Casimir bounds for Mn₆Cr₅ as a sawtooth chain of 5 triangles

Sites 1, 2, 4, 8, 10, 11 are Mn²⁺ (s = 5/2); sites 3, 5, 6, 7, 9 are Cr³⁺ (s = 3/2). H = Σ J Sᵢ·Sⱼ over 15 bonds (model values, cm⁻¹):
J = 12 on 1–3, 9–11
J = 8 on 2–3, 3–4, 4–5, 7–8, 8–9, 9–10
J = 4 on 1–2, 3–5, 5–6, 5–7, 6–7, 7–9, 10–11
Bound E₀, the lowest of its 4.8×10⁷ energies, by splitting H into solvable pieces.

Bounds, including those in the coupled state's steps, are rounded outwards (lower ones down, upper ones up). Gaps, the slack and its shares come from the printed numbers.

If H is a sum of pieces, E₀ is at least the sum of their lowest eigenvalues. S(A) sums the spins on the sites A, so S(A)² = Σ s(s+1) + 2Σ Sᵢ·Sⱼ. Two such spins of sizes a and b, coupled to c (written a ⊗ b → c), have S(A)·S(B) = [c(c+1) − a(a+1) − b(b+1)]/2. Images are under (1 11)(2 10)(3 9)(4 8)(5 7).

Minimizing each bond, E₀ ≥ −2×4×(5/2)×(5/2 + 1) − 2×12×(3/2)×(5/2 + 1) − 6×8×(3/2)×(5/2 + 1) − 5×4×(3/2)×(3/2 + 1) = −523. That would need S₃·S(1,2,4,5) = −3×5.25 − 3.75 = −19.5, below its minimum −15.

A star is a site with some of its neighbours. A linear program shares the couplings among stars:
  8 S₃·S(1,2,4) ≥ −8×(3/2)×(15/2 + 1) = −102; likewise S₉·S(8,10,11)
  2 S₅·S(3,4,7) ≥ −2×(3/2)×(11/2 + 1) = −19.5; likewise S₇·S(5,8,9)
  4 S₁·S(2,3) ≥ −4×(5/2)×(4 + 1) = −50; likewise S₁₁·S(9,10)
  2 S₅·S(3,4) ≥ −2×(3/2)×(4 + 1) = −15; likewise S₇·S(8,9)
  4 S₅·S(4,6) ≥ −4×(3/2)×(4 + 1) = −30; likewise S₇·S(6,8)
Pairs in several pieces get their full J: 8 + 4 = 12 on 1–3; 2×2 = 4 on 3–5, 5–7; 4 + 2×2 = 8 on 4–5 (and pairs equivalent by symmetry). So E₀ ≥ −2×102 − 2×19.5 − 2×50 − 2×15 − 2×30 = −433. No weights do better: ⟨Sᵢ·Sⱼ⟩ = −8 on 1–2, 10–11; −4.5 on 1–3, 2–3, 9–10, 9–11; −3.75 on 3–4, 8–9; −2.25 on 3–5, 5–6, 5–7, 6–7, 7–9; −5.25 on 4–5, 7–8 obeys all such inequalities at this energy. But it makes S(1,2,3)² = 21.25 + 2×(−8 − 2×4.5) = −12.75, below its minimum 0.75.

Adding triangles:
  4 S₃·S(1,2,4) ≥ −4×(3/2)×(15/2 + 1) = −51; likewise S₉·S(8,10,11)
  2 S(1,2,3)² ≥ 2×(1/2)×(3/2) = 1.5; likewise S(9,10,11)²
  2 S(3,4,5)² ≥ 2×(1/2)×(3/2) = 1.5; likewise S(7,8,9)²
  2 S(5,6,7)² ≥ 2×(1/2)×(3/2) = 1.5
  4 S₁·S₃ ≥ −4×(3/2)×(5/2 + 1) = −21; likewise S₉·S₁₁
  4 S₄·S₅ ≥ −4×(3/2)×(5/2 + 1) = −21; likewise S₇·S₈
Pairs in several pieces get their full J: 3×4 = 12 on 1–3; 2×4 = 8 on 2–3, 3–4, 4–5 (and pairs equivalent by symmetry). Subtract the squares' s(s+1) terms, 18×3.75 + 12×8.75 = 172.5. So E₀ ≥ −2×51 + 2×1.5 + 2×1.5 + 1.5 − 2×21 − 2×21 − 172.5 = −351.

S(A)², S(B)² and S(A)·S(B) commute, so mixed pieces are solvable too, bonded or not:
  (25/4) S₃·S(1,2,4,5) + (9/8) S(1,2,4,5)² is least at 3/2 ⊗ 4 → 5/2: (25/4)×(−15/2) + (9/8)×20 = −195/8 [2 images]
  −(9/4) S(4,5)·S(1,2,3) + (41/40) S(4,5)² + (7/8) S(1,2,3)² is least at 1 ⊗ 1/2 → 3/2: −(9/4)×(1/2) + (41/40)×2 + (7/8)×(3/4) = 253/160 [2 images]
  −S(4,5)·S(6,7) + (7/20) S(4,5)² + (1/2) S(6,7)² is least at 1 ⊗ 1 → 2: −1 + (7/20)×2 + (1/2)×2 = 7/10 [2 images]
  3 S₅·S(4,6,7) + (1/2) S(4,6,7)² is least at 3/2 ⊗ 9/2 → 3: 3×(−33/4) + (1/2)×(99/4) = −99/8 [2 images]
  4 S₃·S(1,4) ≥ −4×(3/2)×(5 + 1) = −36; likewise S₉·S(8,11)
Pairs in several pieces get their full J: 9/4 + 7/4 = 4 on 1–2; 25/4 + 4 + 7/4 = 12 on 1–3; 9/4 − 9/4 = 0 on 1–4, 1–5, 2–4, 2–5; 25/4 + 7/4 = 8 on 2–3; 25/4 + 4 − 9/4 = 8 on 3–4; 25/4 − 9/4 = 4 on 3–5; 3 + 9/4 + 41/20 + 7/10 = 8 on 4–5; 1 − 1 = 0 on 4–6, 4–7; 3 + 2×1 − 1 = 4 on 5–6; 2×3 − 2×1 = 4 on 5–7 (and pairs equivalent by symmetry). Subtract the squares' s(s+1) terms, (43/4)×(15/4) + 14×(35/4) = 2605/16. So E₀ ≥ −2×195/8 + 2×253/160 + 2×7/10 − 2×99/8 − 2×36 − 2605/16 = −1215/4.

Any state's mean energy bounds E₀ from above. A collinear state with 3, 5, 7, 9 down frustrates 1–2, 3–5, 5–7, 7–9, 10–11 and gives −2×45 − 6×30 − 2×9 + 3×9 + 2×25 = −211. In a coupled state Sᵢ acts as gᵢS(A) (projection theorem), with g = 1 at first. Joining A to B adds the energy K times the product S(A)·S(B), where K = Σ J gᵢgⱼ over the bonds between them:
  Align S(4,6) to 4: g = 3/8 for s = 3/2 and 5/8 for s = 5/2.
  S₇ with S₈, 3/2 ⊗ 5/2 → 1: product (2 − 3.75 − 8.75)/2 = −5.25, K = 8, energy −42; g scales by (3.75 − 5.25)/2 = −3/4 and 7/4.
  S₁ with S₂, 5/2 ⊗ 5/2 → 3: product (12 − 8.75 − 8.75)/2 = −2.75, K = 4, energy −11; g scales by 1/2 and 1/2.
  S₁₀ with S₁₁, 5/2 ⊗ 5/2 → 3: product (12 − 8.75 − 8.75)/2 = −2.75, K = 4, energy −11; g scales by 1/2 and 1/2.
  S(7,8) with S(10,11), 1 ⊗ 3 → 4: product (20 − 2 − 12)/2 = 3, K = 0, energy 0; g scales by (2 + 3)/20 = 1/4 and 3/4.
  S(4,6) with S₅, 4 ⊗ 3/2 → 5/2: product (8.75 − 20 − 3.75)/2 = −7.5, K = 8×(5/8) + 4×(3/8) = 6.5, energy −48.75; g scales by (20 − 7.5)/8.75 = 10/7 and −3/7.
  S(7,8,10,11) with S₉, 4 ⊗ 3/2 → 5/2: product (8.75 − 20 − 3.75)/2 = −7.5, K = 4×(−3/16) + 8×(7/16) + 8×(3/8) + 12×(3/8) = 10.25, energy −76.875; g scales by (20 − 7.5)/8.75 = 10/7 and −3/7.
  S(1,2) with S(4,5,6), 3 ⊗ 5/2 → 11/2: product (35.75 − 12 − 8.75)/2 = 7.5, K = 0, energy 0; g scales by (12 + 7.5)/35.75 = 6/11 and 5/11.
  S(1,2,4,5,6) with S₃, 11/2 ⊗ 3/2 → 4: product (20 − 35.75 − 3.75)/2 = −9.75, K = 12×(3/11) + 8×(3/11) + 8×(125/308) + 4×(−15/77) = 610/77, energy < −77.240; g scales by (35.75 − 9.75)/20 = 13/10 and −3/10.
  S(1…6) with S(7…11), 4 ⊗ 5/2 → 13/2: product (48.75 − 20 − 8.75)/2 = 10, K = 4×(−15/56)×(−39/154) + 4×(−15/56)×(195/616) = −585/8624, energy < −0.678.
So E₀ ≤ −42 − 2×11 − 48.75 − 76.875 − 77.240 − 0.678 < −267.54, with S = 13/2.

method | certified E₀ | relative gap to −279.01
15 bonds | ≥ −523.00 | 87%
+ 51 stars | ≥ −433.00 | 55%
+ 5 triangles | ≥ −351.00 | 26%
10 pieces as above | ≥ −303.75 | 8.9%
best mixed pieces found on pairs, ≤ 6 connected sites, stars or bicliques (0.4 s) | ≥ −303.62 | 8.8%
SDP, ⟨O†O⟩ ≥ 0 for O linear in the spins (30 moments, <0.1 s) | ≥ −341.64 | 22%
SDP, O quadratic (820 moments, 0.6 s) | ≥ −281.15 | 0.77%
collinear | ≤ −211.00 | 24%
coupled | ≤ −267.54 | 4.1%
matrix-product state (80 multiplets kept, S = 11/2, 2 s) | ≤ −279.01 | 0

Uncertified ⟨Sᵢ·Sⱼ⟩, averaged over images, in the matrix-product state (coupled state in brackets): −2.83 (−2.75) on 1–2, −3.80 (−2.74) on 1–3, −1.55 (−2.74) on 2–3, −3.81 (−3.62) on 3–4, 1.79 (1.65) on 3–5, −4.93 (−4.97) on 4–5, −1.74 (−1.83) on 5–6, −0.25 (0.68) on 5–7. The last split's slack, −279.01 + 303.75 = 24.74, divides among its pieces by how far their means in that state (from unrounded correlations) exceed their minima:
piece | mean | minimum | share with images
4 S₃·S(1,4) | −30.43 | −36 | 45%
−2.25 S(4,5)·S(1,2,3) + 1.025 S(4,5)² + 0.875 S(1,2,3)² | 4.77 | 253/160 | 26%
−S(4,5)·S(6,7) + 0.35 S(4,5)² + 0.5 S(6,7)² | 2.2 | 0.7 | 12%
6.25 S₃·S(1,2,4,5) + 1.125 S(1,2,4,5)² | −23.0 | −24.375 | 11%
3 S₅·S(4,6,7) + 0.5 S(4,6,7)² | −11.64 | −12.375 | 6%